Ne⁸⁺ in a plasma of screening length 1/2

In atomic units and in the continuum, two electrons around a fixed nucleus have H = Σ (pᵢ²/2 − 10y(rᵢ)) + Σ y(rᵢⱼ), with y = e^(−2r)/r and one pair. Bound the lowest energy E.

Final and intermediate bounds are rounded outwards (lower ones down, upper ones up). Gaps come from the printed bounds.

1. Hulthén's potential. The s levels of Hulthén's −10δ/(e^(δr) − 1) are −(10/k − kδ/2)₊²/2, for k = 1, 2, …. The same formula with k > ℓ bounds the others, as lowering the centrifugal 1/r² to δ²/(4 sinh²(δr/2)) keeps it solvable. With δ = 2 that potential lies below −10y, so without repulsion E ≥ −2·9²/2 = −81.
δ = 4 fits better: with x = 2r, y exceeds δ/(e^(δr) − 1) by 2e^(−x)(1/x − 1/sinh x) ≤ 2x·e^(−x)/6 < 2/16. That costs at most 1.25 a particle, and E ≥ −2·(8²/2 + 1.25) = −66.5.

2. Bazley's projection. That potential's ground state is (e^(−8r) − e^(−12r))/r, at −32, and everything else lies at least 31.5 higher. In it
⟨e^(2r)⟩ = (1/14 − 2/18 + 1/22)/(1/16 − 2/20 + 1/24) ≤ 1.386,
⟨r·e^(2r)⟩ = (1/14² − 2/18² + 1/22²)/(1/16 − 2/20 + 1/24) ≤ 0.2389.
As 1/y(r₁₂) ≤ (r₁ + r₂)e^(2(r₁ + r₂)), Cauchy–Schwarz makes y(r₁₂) at least 1/(2·1.386·0.2389) ≥ 1.510 times the projector on two such orbitals. With n particles in the orbital, the extra energy is at least 1.510 (n = 2), 31.5 (n = 1) or 2·31.5 (n = 0). So E ≥ −66.5 + 1.510 = −64.99.

3. Trial states. In e^(−10r), ⟨y(r)⟩ = 4·10³/22² ≥ 8.26446. The distance u = r₁₂ has the density (500u² + 10000u³ + 200000u⁴/3)e^(−20u), so ⟨y(r₁₂)⟩ = 10³/(2·22²) + 2·10⁴/22³ + 4·10⁵/22⁴ ≤ 4.6189. Hence E ≤ 2·(10²/2 − 10·8.26446) + 4.6189 ≤ −60.67.
In e^(−9.4r), ⟨y(r)⟩ = 4·9.4³/20.8² ≥ 7.67921 and ⟨y(r₁₂)⟩ = 9.4³/(2·20.8²) + 2·9.4⁴/20.8³ + 4·9.4⁵/20.8⁴ ≤ 4.2635. Hence E ≤ 2·(9.4²/2 − 10·7.67921) + 4.2635 ≤ −60.96.

Result: −64.99 ≤ E ≤ −60.96. Relative to the trial state's total binding, 60.96, the gaps are 32.9% (δ = 2), 9.1% (δ = 4) and 6.6% (Bazley). With one particle fewer the energy is at least −(32 + 1.25) = −33.25, so the last one is bound by at least 27.71.

Second case. Two electrons around a fixed nucleus have H = Σ (pᵢ²/2 − 10y(rᵢ)) + Σ y(rᵢⱼ), with y = e^(−3.5r)/r and one pair.

1. Hulthén's potential. With δ = 3.5 that potential lies below −10y, so without repulsion E ≥ −2·8.25²/2 = −1089/16 ≥ −68.07.
δ = 7 fits better: with x = 3.5r, y exceeds δ/(e^(δr) − 1) by 3.5e^(−x)(1/x − 1/sinh x) ≤ 3.5x·e^(−x)/6 < 3.5/16. That costs at most 2.188 a particle, and E ≥ −2·(6.5²/2 + 2.188) ≥ −46.63.

2. Bazley's projection. That potential's ground state is (e^(−6.5r) − e^(−13.5r))/r, at −21.125, and everything else lies at least 21.125 higher. In it
⟨e^(3.5r)⟩ = (1/9.5 − 2/16.5 + 1/23.5)/(1/13 − 2/20 + 1/27) ≤ 1.906,
⟨r·e^(3.5r)⟩ = (1/9.5² − 2/16.5² + 1/23.5²)/(1/13 − 2/20 + 1/27) ≤ 0.3972.
As 1/y(r₁₂) ≤ (r₁ + r₂)e^(3.5(r₁ + r₂)), Cauchy–Schwarz makes y(r₁₂) at least 1/(2·1.906·0.3972) ≥ 0.6604 times the projector on two such orbitals. With n particles in the orbital, the extra energy is at least 0.6604 (n = 2), 21.125 (n = 1) or 2·21.125 (n = 0). So E ≥ −46.63 + 0.6604 ≥ −45.97.

3. Trial states. In e^(−10r), ⟨y(r)⟩ = 4·10³/23.5² ≥ 7.24309. The distance u = r₁₂ has the density (500u² + 10000u³ + 200000u⁴/3)e^(−20u), so ⟨y(r₁₂)⟩ = 10³/(2·23.5²) + 2·10⁴/23.5³ + 4·10⁵/23.5⁴ ≤ 3.7581. Hence E ≤ 2·(10²/2 − 10·7.24309) + 3.7581 ≤ −41.10.
In e^(−9r), ⟨y(r)⟩ = 4·9³/21.5² ≥ 6.30827 and ⟨y(r₁₂)⟩ = 9³/(2·21.5²) + 2·9⁴/21.5³ + 4·9⁵/21.5⁴ ≤ 3.2143. Hence E ≤ 2·(9²/2 − 10·6.30827) + 3.2143 ≤ −41.95.

Result: −45.97 ≤ E ≤ −41.95. Relative to the trial state's total binding, 41.95, the gaps are 62.3% (δ = 3.5), 11.2% (δ = 7) and 9.6% (Bazley). With one particle fewer the energy is at least −(21.125 + 2.188) ≥ −23.32, so the last one is bound by at least 18.63.

Third case. Two electrons around a fixed nucleus have H = Σ (pᵢ²/2 − 10y(rᵢ)) + Σ y(rᵢⱼ), with y = e^(−5r)/r and one pair.

1. Hulthén's potential. With δ = 5 that potential lies below −10y, so without repulsion E ≥ −2·7.5²/2 = −56.25.
δ = 10 fits better: with x = 5r, y exceeds δ/(e^(δr) − 1) by 5e^(−x)(1/x − 1/sinh x) ≤ 5x·e^(−x)/6 < 5/16. That costs at most 3.125 a particle, and E ≥ −2·(5²/2 + 3.125) = −31.25.

2. Bazley's projection. That potential's ground state is (e^(−5r) − e^(−15r))/r, at −12.5, and everything else lies at least 12.5 higher. In it
⟨e^(5r)⟩ = (1/5 − 2/15 + 1/25)/(1/10 − 2/20 + 1/30) = 3.2,
⟨r·e^(5r)⟩ = (1/5² − 2/15² + 1/25²)/(1/10 − 2/20 + 1/30) ≤ 0.9814.
As 1/y(r₁₂) ≤ (r₁ + r₂)e^(5(r₁ + r₂)), Cauchy–Schwarz makes y(r₁₂) at least 1/(2·3.2·0.9814) ≥ 0.1592 times the projector on two such orbitals. With n particles in the orbital, the extra energy is at least 0.1592 (n = 2), 12.5 (n = 1) or 2·12.5 (n = 0). So E ≥ −31.25 + 0.1592 ≥ −31.10.

3. Trial states. In e^(−10r), ⟨y(r)⟩ = 4·10³/25² = 6.4. The distance u = r₁₂ has the density (500u² + 10000u³ + 200000u⁴/3)e^(−20u), so ⟨y(r₁₂)⟩ = 10³/(2·25²) + 2·10⁴/25³ + 4·10⁵/25⁴ = 3.104. Hence E ≤ 2·(10²/2 − 10·6.4) + 3.104 ≤ −24.89.
In e^(−8.4r), ⟨y(r)⟩ = 4·8.4³/21.8² ≥ 4.98867 and ⟨y(r₁₂)⟩ = 8.4³/(2·21.8²) + 2·8.4⁴/21.8³ + 4·8.4⁵/21.8⁴ ≤ 2.3254. Hence E ≤ 2·(8.4²/2 − 10·4.98867) + 2.3254 ≤ −26.88.

Result: −31.10 ≤ E ≤ −26.88. Relative to the trial state's total binding, 26.88, the gaps are 109% (δ = 5), 16.3% (δ = 10) and 15.7% (Bazley). With one particle fewer the energy is at least −(12.5 + 3.125) ≥ −15.63, so the last one is bound by at least 11.25.